The order of the levels of a potential that changes its power

In the continuum in three dimensions, H = −∇² + V(r) (ħ = 1, mass ½), with V(r) = 30r√(1 + r²). A level's label starts with its number of radial nodes plus one. In what order do the lowest levels come, and how short a proof does each step have?

Bounds are rounded outwards (lower ones down, upper ones up), and each staircase's heights away from the curve that it bounds, sometimes with an extra margin. Gaps between levels come from the printed numbers.

At a fixed energy ε, the reduced radial function obeys w″ = Qw, with Q = ℓ(ℓ + 1)/r² + (V − ε). By Sturm's theorem its zeros count the sector's levels below ε, and raising Q can only remove zeros. So a staircase above Q can prove that one level is below ε, and a staircase below Q that the next is above. The table lists consecutive levels from a validated integration, with the running number of states, not counting spin. It then gives the uncertified kinetic energy, the gap to the next level, between the middles of their intervals and relative to the lower one's kinetic energy, a separating ε, and the fewest steps found for the two staircases, with at most 60 each and round radii.

level | E between | states | ⟨T⟩ | gap | ε | steps
1s | 24.858 and 24.859 | 1 | 9.48 | 133% | 31 | 5 + 2
1p | 37.45 and 37.46 | 4 | 14.9 | 74% | 43 | 8 + 6
2s | 48.457 and 48.458 | 5 | 20.2 | 4.6% | – | none found
1d | 49.383 and 49.384 | 10 | 20.3 | 53% | 55 | 8 + 8
2p | 60.223 and 60.224 | 13 | 25.7 | 3.0% | – | none found
1f | 60.984 and 60.985 | 20 | 25.7 | 40% | 66 | 9 + 9
3s | 71.179 and 71.180 | 21 | 31.0 | 2.0% | – | none found
2d | 71.790 and 71.791 | 26 | 31.1 | 2.0% | – | none found
1g | 72.401 and 72.402 | 35 | 31.1 | – | – | –

Three of these pairs of staircases are written out below. On a step of height ±k², let a be k times its length. Then y = w′/w becomes k(y + k tanh a)/(k + y tanh a) for +k², and k(y − k tan a)/(k + y tan a) for −k². w starts at zero, and the last step adds a zero if it's entered with y < −k. A wall is an infinitely high step, which starts w at zero or ends the count. Each row gives the radius where a step ends, its height (proved in interval arithmetic), a, the new y and the zeros so far. The proof itself uses unrounded a and y.

For 1p < 43, Q = 2/r² − 43 + 30r√(1 + r²), and a staircase above Q must give at least one zero:
r | height | a | y | zeros
0.125 | wall | – | ∞ | 0
0.235 | 88.8 | 1.037 | 12.14 | 0
0.34 | 0.5 | 0.07425 | 5.365 | 0
0.65 | −14.9 | 1.197 | −0.9837 | 0
0.8 | −9.1 | 0.4525 | −2.912 | 0
0.99 | 0.9 | 0.1802 | −6.059 | 0
1.4 | 30.3 | 2.257 | 8.766 | 1
∞ | wall | – | – | 1

For 2s > 43, Q = 30r√(1 + r²) − 43, and a staircase below Q must give at most one zero:
r | height | a | y | zeros
0.2 | −43.1 | 1.313 | 1.731 | 0
0.63 | −36.9 | 2.612 | 6.344 | 1
0.79 | −20.7 | 0.7280 | 1.021 | 1
0.95 | −12.8 | 0.5724 | −1.085 | 1
1.15 | −3.7 | 0.3847 | −2.416 | 1
∞ | 9.5 | – | k ≈ 3.082 | 1

For 1d < 55, Q = 6/r² − 55 + 30r√(1 + r²), and a staircase above Q must give at least one zero:
r | height | a | y | zeros
0.24 | wall | – | ∞ | 0
0.38 | 56.6 | 1.053 | 9.607 | 0
0.5 | −1.2 | 0.1315 | 4.382 | 0
0.83 | −13.9 | 1.230 | −1.423 | 0
0.97 | −8 | 0.3960 | −3.299 | 0
1.15 | 2.2 | 0.2670 | −6.934 | 0
1.6 | 38 | 2.774 | 7.039 | 1
∞ | wall | – | – | 1

For 2p > 55, Q = 2/r² − 55 + 30r√(1 + r²), and a staircase below Q must give at most one zero:
r | height | a | y | zeros
0.16 | 27.9 | 0.8451 | 7.672 | 0
0.265 | −18.3 | 0.4492 | 3.009 | 0
0.8 | −30.4 | 2.950 | 4.563 | 1
0.93 | −21.2 | 0.5986 | 0.8489 | 1
1.05 | −14.6 | 0.4585 | −0.9347 | 1
1.15 | −7.6 | 0.2757 | −1.896 | 1
1.3 | −1 | 0.1500 | −2.870 | 1
∞ | 10.1 | – | k ≈ 3.178 | 1

For 1f < 66, Q = 12/r² − 66 + 30r√(1 + r²), and a staircase above Q must give at least one zero:
r | height | a | y | zeros
0.31 | wall | – | ∞ | 0
0.45 | 68.7 | 1.160 | 10.09 | 0
0.55 | 8.1 | 0.2846 | 5.488 | 0
0.65 | −7.4 | 0.2720 | 3.026 | 0
0.92 | −14.3 | 1.021 | −1.364 | 0
1.05 | −9.4 | 0.3986 | −3.267 | 0
1.25 | 1.8 | 0.2683 | −8.056 | 0
1.65 | 34 | 2.332 | 6.560 | 1
∞ | wall | – | – | 1

For 3s > 66, Q = 30r√(1 + r²) − 66, and a staircase below Q must give at most two zeros:
r | height | a | y | zeros
0.165 | −66.1 | 1.341 | 1.898 | 0
0.52 | −61 | 2.773 | 5.428 | 1
0.94 | −48.5 | 2.925 | 8.401 | 2
1.1 | −27.3 | 0.8360 | 0.9423 | 2
1.2 | −17 | 0.4123 | −0.7828 | 2
1.3 | −9.8 | 0.3130 | −1.954 | 2
1.45 | −2.1 | 0.2174 | −3.239 | 2
2.3 | 10.6 | 2.767 | −0.7016 | 2
∞ | 107 | – | k ≈ 10.34 | 2